Free energy of a spin-1/2 Heisenberg cluster on a Möbius ladder of 6 rungs

Quantum spins a, b, c, d, e, f, g, h, i, j, k, l of size 1/2 have H = ΣJ S·S′ = a·b + a·l + b·c + c·d + d·e + e·f + f·g + g·h + h·i + i·j + j·k + k·l − (a·g + b·h + c·i + d·j + e·k + f·l). With ħ and Boltzmann's constant 1, bound F = −T ln Z at T = 1.

Bounds are rounded outwards (lower ones down, upper ones up), and the gaps between them come from the printed numbers.

There are 2¹² = 4096 states. With X = S(S + 1) = 3/4, the means mₙ of Hⁿ over them are m₁ = 0, m₂ = ΣJ²XX′/3 = (12×(3/4)² + 6×(3/4)²)/3 = 27/8 and, with no triangles, m₃ = −ΣJ³XX′/6 = −(12×(3/4)² − 6×(3/4)²)/6 = −9/16. Exact integer traces give the next ones as 513/16, −495/32, 61065/128, −27531/64.

Adding angular momenta, b·(a + c) ≥ −1, −a·g ≥ −1/4, l·(a + k) ≥ −1, −b·h ≥ −1/4, d·(c + e) ≥ −1, −c·i ≥ −1/4, −d·j ≥ −1/4, f·(e + g) ≥ −1, −e·k ≥ −1/4, −f·l ≥ −1/4, h·(g + i) ≥ −1 and j·(i + k) ≥ −1, so H ≥ −15/2. Likewise b·(a + c) ≤ 1/2, −a·g ≤ 3/4, l·(a + k) ≤ 1/2, −b·h ≤ 3/4, d·(c + e) ≤ 1/2, −c·i ≤ 3/4, −d·j ≤ 3/4, f·(e + g) ≤ 1/2, −e·k ≤ 3/4, −f·l ≤ 3/4, h·(g + i) ≤ 1/2 and j·(i + k) ≤ 1/2, so H ≤ 15/2.

Z/4096 is the mean over the spectrum of φ(x) = exp(−x), whose derivatives alternate in sign. A Gauss, Radau or Lobatto rule replaces the spectrum by a few weighted nodes with the same first K moments. It fixes none, one or both of those two ends as nodes, and the others are the roots of an orthogonal polynomial. By Hermite's remainder it overestimates Z if it has a node at −15/2, and otherwise underestimates it.
K = 2: Radau gives (3/53) φ(−15/2) + (50/53) φ(9/20) ≈ 102.3 + 0.6, so F ≥ −12.952.
   Radau gives (50/53) φ(−9/20) + (3/53) φ(15/2) ≈ 1.480 + 3×10⁻⁵, so F ≤ −8.709.
K = 3: Lobatto gives 0.0306657 φ(−15/2) + 0.9400 φ(1/94) + 0.02933 φ(15/2) ≈ 55.44 + 0.93 + 2×10⁻⁵, so F ≥ −12.350.
   Gauss, from the roots of 24x² + 4x − 81, gives 0.47734 φ((−1 − √487)/12) + 0.5227 φ((−1 + √487)/12) ≈ 3.264 + 0.090, so F ≤ −9.527.
K = 4: Radau, from the roots of 1652x² − 1188x − 4917, gives 0.0067944 φ(−15/2) + 0.5835 φ(−1.403) + 0.4097 φ(2.122) ≈ 12.285 + 2.373 + 0.049, so F ≥ −11.007.
   Radau, from the roots of 1732x² + 1752x − 5187, gives 0.37049 φ(−2.3087) + 0.6233 φ(1.297) + 0.006249 φ(15/2) ≈ 3.728 + 0.170 + 3×10⁻⁶, so F ≤ −9.678.
K = 5: Lobatto, from the roots of 26366x² + 2983x − 78709, gives 0.003948 φ(−15/2) + 0.4789 φ(−1.785) + 0.5138 φ(1.672) + 0.003379 φ(15/2) ≈ 7.14 + 2.85 + 0.10 + 2×10⁻⁶, so F ≥ −10.630.
   Gauss, from the roots of 3512x³ + 1404x² − 33130x − 2763, gives 0.16118 φ(−3.2380) + 0.6419 φ(−0.08317) + 0.1969 φ(2.921) ≈ 4.107 + 0.698 + 0.011, so F ≤ −9.889.
K = 6: Radau, from the roots of x³ − 0.886269x² − 8.50854x + 3.04103, gives 0.001266 φ(−15/2) + 0.244065 φ(−2.69282) + 0.6148 φ(0.3497) + 0.1399 φ(3.229) ≈ 2.289 + 3.606 + 0.433 + 0.006, so F ≥ −10.164.
   Radau, from the roots of x³ + 1.5911x² − 8.2283x − 4.3546, gives 0.1144 φ(−3.559) + 0.60134 φ(−0.4964) + 0.28325 φ(2.465) + 0.0010172 φ(15/2) ≈ 4.019 + 0.988 + 0.024 + 6×10⁻⁷, so F ≤ −9.933.

Twenty traces took 34 s. Gaps are relative to −T ln 4096 − F, which is 1.68 at the last row's midpoint, and some odd K are skipped.
K | F ≥ | F ≤ | gap
6 | −10.164 | −9.933 | 14%
7 | −10.077 | −9.977 | 6.0%
8 | −10.013 | −9.986 | 1.6%
9 | −10.0024 | −9.9931 | 0.55%
10 | −9.9966 | −9.9943 | 0.14%
12 | −9.99530 | −9.99515 | 0.0089%
14 | −9.9952149 | −9.9952087 | 0.00037%
15 | −9.9952123 | −9.9952108 | 8.9×10⁻⁵%
For the lower bound at K = 6, the bond-by-bond floor −21/2 gives −10.605, and the floor −6.39 from a certified diagonalization gives −10.085.

The susceptibility has χT = tr M²e^(−H/T)/Z, with M = ΣSᶻ. The same rules bound that trace, on the spectrum weighted by M², and it is divided by the opposite bound on Z. The mean of M² over all states is ΣX/3 = 3, that of M²H is (2/9)ΣJXX′ = 3/4, and higher powers of H give 33/4, 57/16, 993/16, 639/32. With K = 12:
T | F ≥ | F ≤ | χT ≥ | χT ≤
4 | −33.698 | −33.697 | 2.760 | 2.761
2 | −17.491 | −17.490 | 2.449 | 2.450
1 | −9.996 | −9.995 | 1.790 | 1.792
1/2 | −7.21 | −7.15 | 0.80 | 0.97
1/4 | −7.05 | −6.34 | 0.01 | 9.42